Weighted clusters for the spin-1/2 Heisenberg model on the honeycomb lattice with third-neighbour bonds, J = (1, 0.5)

Spins 1/2 sit on the infinite honeycomb lattice with third-neighbour bonds. Its 2D cell has two sites (A1, A2), and A2(−1,0) is A2 shifted by (−1,0) cells. Each cell's six bonds form two symmetry classes:
class 1, J₁ = 1: A1–A2, A1–A2(−1,0), A1–A2(0,−1) (first neighbours, making a connected net)
class 2, J₂ = 0.5: A1–A2(1,−1), A1–A2(−1,1), A1–A2(−1,−1) (third neighbours, making separate nets)
H = Σ J Sᵢ·Sⱼ counts each bond once, with ħ = 1. Bound the ground-state energy per site, e.

Bounds are rounded outwards (lower ones down, upper ones up). Unless stated otherwise, gaps and percentages come from the printed numbers.

Let c₁, c₂ be the means of ⟨S·S⟩ over each class. Then e = 1.5 c₁ + 0.75 c₂. Adding angular momenta shows 3c₁ + c₂ ≥ −3/2 on a four-arm star (A1, A2, A2(−1,0), A2(0,−1), A2(1,−1)) and 3c₁ + 3c₂ ≥ −2 on a six-arm star (A1, A2, A2(−1,0), A2(0,−1), A2(1,−1), A2(−1,1), A2(−1,−1)). Multiplying by 0.375 and 0.125 and summing gives e ≥ −0.8125.

Any state bounds e from above. These repeat a unit along the given cell vectors, perhaps with commuting or disjoint gates on top, so that interval arithmetic can evaluate them on the infinite lattice.
optimized unit | repeated by | e ≤
two unentangled spins | (1,0) (0,1) | −0.5625 + 10⁻⁶
two spins with 6 commuting gates exp(−iθSᶻSᶻ), one a bond, in local axes | (1,0) (0,1) | −0.6781
one 16-site cluster | (3,−2) (1,2) | −0.6612
one 16-site cluster joined by four 4-site gates | (3,−2) (1,2) | −0.6889

For Anderson's cluster bound, spread one cell's total couplings, 3 for c₁ and 1.5 for c₂, over the matching terms in a cluster, to make an operator W. Averaged over its symmetry copies, ⟨W⟩ = 2e in the ground state, so e ≥ λ/2 for its lowest eigenvalue λ. The weights can be tuned, and other terms added with weights that cancel over equivalent places, since neither changes that average. These are six of 49 clusters tried with tuned weights, each the best trade-off of bound and simplicity in its size range, except IV, picked as a weaker contrast:
I, A1 with four of its six neighbours: A1, A2, A2(−1,−1), A2(−1,0), A2(0,−1)
II, A1 with its six neighbours: A1, A2, A2(−1,0), A2(0,−1), A2(1,−1), A2(−1,1), A2(−1,−1)
III, A1 with its six neighbours and four further sites: A1, A2, A2(−1,−1), A2(−1,0), A2(0,−1), A2(1,−1), A2(−1,1), A1(1,−1), A1(−1,1), A1(−1,0), A1(0,−1)
IV, a class-2 hexagon with six of its 24 neighbours: A1, A2(1,−1), A1(2,0), A2(1,1), A1(0,2), A2(−1,1), A2, A1(1,0), A1(0,1), A2(1,0), A2(0,1), A1(1,1)
V, A1 with its six neighbours and six further sites: A1, A2, A2(−1,0), A2(0,−1), A2(1,−1), A2(−1,1), A2(−1,−1), A1(1,0), A1(−1,0), A1(0,1), A1(0,−1), A1(1,−1), A1(−1,1)
VI, a class-1 bond with its ten neighbours and four further sites: A1, A2, A1(1,1), A2(−1,−1), A1(1,0), A1(0,1), A2(−1,0), A2(0,−1), A1(1,−1), A1(−1,1), A2(1,−1), A2(−1,1), A1(−1,0), A1(0,−1), A2(1,0), A2(0,1)

The table has certified lower bounds on e, with the number of free weights in brackets. The gap is from a row's best bound to the best trial state's energy, relative to that energy's magnitude, 0.6889.
cluster | sites | bonds by class | equal weights | tuned weights | added pair terms | added four-site terms | gap | seconds
I | 5 | 3+1 | −0.8574 | −0.8574 (1) | −0.8537 (3) | −0.8537 (4) | 24% | <0.1
II | 7 | 3+3 | −0.7739 | none free | −0.7695 (1) | none free | 12% | <0.1
III | 11 | 11+7 | −0.8341 | −0.7664 (8) | −0.7623 (24) | not run | 11% | 2
IV | 12 | 12+9 | −0.8374 | −0.8134 (2) | −0.7916 (3) | −0.7852 (13) | 14% | 0.9
V | 13 | 15+9 | −0.8050 | −0.7608 (3) | −0.7535 (10) | −0.7529 (157) | 9.3% | 44
VI | 16 | 19+12 | −0.7996 | −0.7527 (8) | −0.7383 (26) | not run | 7.2% | 22
On VI, tuned weights close 42% of the gap from −0.7996 and added pair terms 13%. The 11 sites of III beat the 12 of IV by 0.0229.

Number the sites of VI from 1 to 16. Each row's terms share its weight evenly.
for | terms | equal weight | mean in a ground state of that W | tuned weight
c₁ | 1–2 | 3/19 | −0.308 | 0.66
c₁ | 1–7, 1–8, 2–5, 2–6 | 12/19 | −0.329 | 1.59
c₁ | 3–15, 3–16, 4–13, 4–14 | 12/19 | −0.452 | 0.03
c₁ | 5–11, 6–12, 7–10, 8–9 | 12/19 | −0.341 | 0.35
c₁ | 5–15, 6–16, 7–13, 8–14 | 12/19 | −0.373 | 0.31
c₁ | 9–11, 10–12 | 6/19 | −0.496 | 0.06
c₂ | 1–4, 2–3 | 0.25 | −0.284 | 0.41
c₂ | 1–11, 1–12, 2–9, 2–10 | 0.5 | −0.301 | 0.81
c₂ | 5–8, 6–7 | 0.25 | −0.257 | 0.15
c₂ | 5–16, 6–15, 7–14, 8–13 | 0.5 | −0.328 | 0.13
Equal weights let c₁ be −0.496 on 9–11 but −0.308 on the equivalent 1–2. Tuning gives these two terms the weights 0.030 and 0.66, and both means become −0.359 in a mixture of the tuned W's lowest states. For total Sᶻ = 0, 1, 2, 3, 4, W's lowest levels are −1.5054, −1.4891, −1.4538, −1.3940, −1.2955, and no other sector goes below the least of them. With these rounded weights, interval Cholesky factorization proves W ≥ −1.5054, so e ≥ −0.7527.

That optimum still tells apart operators that the lattice makes equivalent. Added terms equalize the sets (a), (b) and (c) in turn, each the best of up to four tried, using 13 of the 18 further free weights.
set | added terms | mean just before its turn | weight
(a) | S·S on 1–15, 1–16, 2–13, 2–14 | −0.200 | 0.413
(a) | S·S on 3–11, 3–12, 4–9, 4–10 | −0.298 | −0.225
(a) | S·S on 5–7, 6–8 | −0.230 | 0.207
(a) | S·S on 5–12, 6–11, 7–9, 8–10 | −0.250 | −0.162
(a) | S·S on 9–15, 10–16, 11–14, 12–13 | −0.290 | −0.233
(b) | S·S on 3–7, 3–8, 4–5, 4–6 | −0.277 | 0.252
(b) | S·S on 9–12, 10–11 | −0.345 | −0.127
(b) | S·S on 9–16, 10–15, 11–13, 12–14 | −0.322 | −0.125
(c) | S·S on 1–5, 1–6, 2–7, 2–8 | 0.231 | 1.086
(c) | S·S on 1–9, 1–10, 2–11, 2–12 | 0.227 | −1.208
(c) | S·S on 1–13, 1–14, 2–15, 2–16 | 0.230 | 0.063
(c) | S·S on 3–5, 3–6, 4–7, 4–8 | 0.235 | 0.391
(c) | S·S on 5–6, 7–8 | 0.231 | 0.192
(c) | S·S on 5–9, 6–10, 7–12, 8–11 | 0.229 | −0.687
(c) | S·S on 9–14, 10–13, 11–15, 12–16 | 0.230 | −0.01
(c) | S·S on 13–14, 15–16 | 0.243 | 0.173
The ten earlier weights are now 0.733, 1.759, 0.084, 0.156, 0.397, −0.129, 0.501, 0.509, 0.24, 0.25. With this rounding, W ≥ −1.4768, so e ≥ −0.7384, a gain of 0.0143. With unrounded weights, the three steps bring 61%, 18% and 22% of the gain (101% in all, owing to rounding). The table's −0.7383 comes from a separate certificate, with all 26 free weights tuned to seven decimals.

The best lower bound is the table's entry for VI with added pair terms, whose certificate isn't printed. So −0.7383 ≤ e ≤ −0.6889, which is 0.1264 to 0.1758 below the unentangled state's −0.5625. Quantum Monte Carlo on 968 sites at temperature 1/40 gives an uncertified −0.7026 ± 0.0002, 72% of the way from the lower bound to the upper.
uncertified mean | optimum of cluster VI | best trial state | difference × coefficient in e
c₁ | −0.3540 | −0.3424 | 0.0174
c₂ | −0.2762 | −0.2338 | 0.0318
The last column adds up to 0.0492, which differs from cluster VI's gap of 0.0494 owing to rounding.

Retuning cluster V, without added terms, at other values of J₂ gives these bounds, beside its uncertified means:
J₂ | e ≥ | c₁ | c₂
−0.1 | −0.5530 | −0.38 | −0.16
0.1 | −0.6087 | −0.38 | −0.21
0.3 | −0.6791 | −0.38 | −0.26
0.7 | −0.8510 | −0.35 | −0.31
0.9 | −0.9476 | −0.33 | −0.33
1.3 | −1.1536 | −0.31 | −0.35
Used as a trial state at another J₂, the original ground state has energy e + (1.5 c₂)(J₂ − 0.5), which can't be below that row's bound. Since e ≤ −0.6889, J₂ = 1.3 gives c₂ ≥ (−1.1536 + 0.6889)/1.2 ≥ −0.388 and J₂ = −0.1 gives c₂ ≤ (−0.5530 + 0.6889)/(−0.9) ≤ −0.151.